The magnetization curve of the spin-(½, 3/2) Ising–Heisenberg ladder with unequal legs

Each cell n ∈ ℤ has spins aₙ and bₙ of lengths ½ and 3/2 (ħ = 1), and

H = H₀ − h Sᶻ_total, with H₀ = Σₙ [aₙ·aₙ₊₁ + 0.75 bᶻₙbᶻₙ₊₁ + 0.5 aₙ·bₙ].

Bound M, the ground state's Sᶻ per cell, for h ≥ 0.

Bounds on energies, M and h are rounded outwards (lower ones down, upper ones up). Widths come from the printed bounds.

Let e(h) be the ground-state energy per cell. At h = 1.5, the translates of

K = 0.65 a₁·a₂ + 0.35 a₂·a₃ + 0.75 bᶻ₁bᶻ₂ + 0.2 a₁·b₁ + 0.3 a₂·b₂ − 0.6 aᶻ₁ − 0.8 aᶻ₂ − 0.1 aᶻ₃ − 0.75 bᶻ₁ − 0.75 bᶻ₂

add up to H. The lowest sectors of K begin at −2.513 for total Sᶻ = −½ (26 states), −2.523 for ½ (26), −2.348 for 3/2 (20) and −1.892 for 5/2 (12). So e(1.5) ≥ −2.523.

Below, L ≤ e comes in the same way from clusters of up to seven spins, with the best added operator that cancels between translates. These are separate certificates, which are not printed, and L(1.5) = −2.4539 improves on the bound from K. A matrix-product state with ⟨H₀⟩ ≤ ε and magnetization m (both rounded safely) gives e ≤ U = ε − hm, rounded up. Reversing all spins shows that M ≥ 0 for h > 0. A ground state at h is a trial state at h′, so (h′ − h)M ≤ U(h) − L(h′), and the best h′ on each side gives the last column. A cluster certificate proves M = 2 for h > 3.076.

h | ε | m | U | L | proved M
0 | −2.4496 | 0 | −2.4496 | −2.4539 | within ±0.0029
0.25 | −2.4496 | 0 | −2.4496 | −2.4539 | 0 to 0.0035
0.5 | −2.4496 | 0 | −2.4496 | −2.4539 | 0 to 0.0043
0.75 | −2.4496 | 0 | −2.4496 | −2.4539 | 0 to 0.0058
1 | −2.4496 | 0 | −2.4496 | −2.4539 | 0 to 0.0086
1.25 | −2.4496 | 0 | −2.4496 | −2.4539 | 0 to 0.018
1.5 | −2.4496 | 0 | −2.4496 | −2.4539 | 0 to 0.13
1.75 | −2.1756 | 0.1665 | −2.4669 | −2.482 | 0.05 to 0.32
2 | −1.8771 | 0.3251 | −2.5273 | −2.545 | 0.18 to 0.47
2.25 | −1.5143 | 0.5 | −2.6393 | −2.6441 | 0.37 to 0.97
2.5 | 0.8513 | 1.4852 | −2.8617 | −2.881 | 0.87 to 1.67
2.75 | 1.3218 | 1.665 | −3.2569 | −3.278 | 1.50 to 1.81
3 | 1.8541 | 1.8497 | −3.695 | −3.709 | 1.66 to 1.97
3.25 | 2.3125 | 2 | −4.1875 | −4.1875 | 2

The trial energy −2.4496 exceeds L(1.5) by at most 0.0043, so M ≤ 0.0043/(1.5 − h) below 1.5. For 0 < h ≤ 1.125, this keeps M within 0 to 0.012. The trial state at h = 0 has, averaged over n, ⟨aₙ·aₙ₊₁⟩ = −0.373, ⟨bᶻₙbᶻₙ₊₁⟩ = −2.215 and ⟨aₙ·bₙ⟩ = −0.831.

At h = 0.75, the rows 0 and 1.5 give (−2.4539 + 2.4496)/0.75 ≤ M ≤ (−2.4496 + 2.4539)/0.75. That interval depends on the cluster (a run of sites in the order a₁, b₁, a₂, …) as follows. The row a₁…a₃ beats the −2.523 of K on the same cluster, because K has only simple weights and no other added operator.

best of up to three clusters of each length, by the sum of both L | L(0) | L(1.5) | M(0.75) | width, as a part of saturation | time
a₁…b₂ | −2.599 | −2.599 | 0 to 0.20 | 10% | 0.2 s
a₁…a₃ | −2.4546 | −2.4549 | 0 to 0.0071 | 0.36% | 0.3 s
a₁…b₃ | −2.454 | −2.4542 | 0 to 0.0062 | 0.31% | 1 s
first table (up to 7 spins) | −2.4539 | −2.4539 | 0 to 0.0058 | 0.29% | 6 s

The rounded table can't prove an exactly flat plateau, but it limits how wide one can be. A state of magnetization M has ⟨H₀⟩ ≥ L + hM for every row of the first table. To be a ground state it must lie at or below every trial energy, which is possible only between the fields listed here for chosen values of M.

M | ⟨H₀⟩ ≥ | lowest h | highest h
0 | −2.4539 | 0 | (−2.1756 + 2.4539)/0.1665 ≤ 1.68
1 | −0.381 | (−0.381 + 1.5143)/(1 − 0.5) ≥ 2.26 | (0.8513 + 0.381)/(1.4852 − 1) ≤ 2.54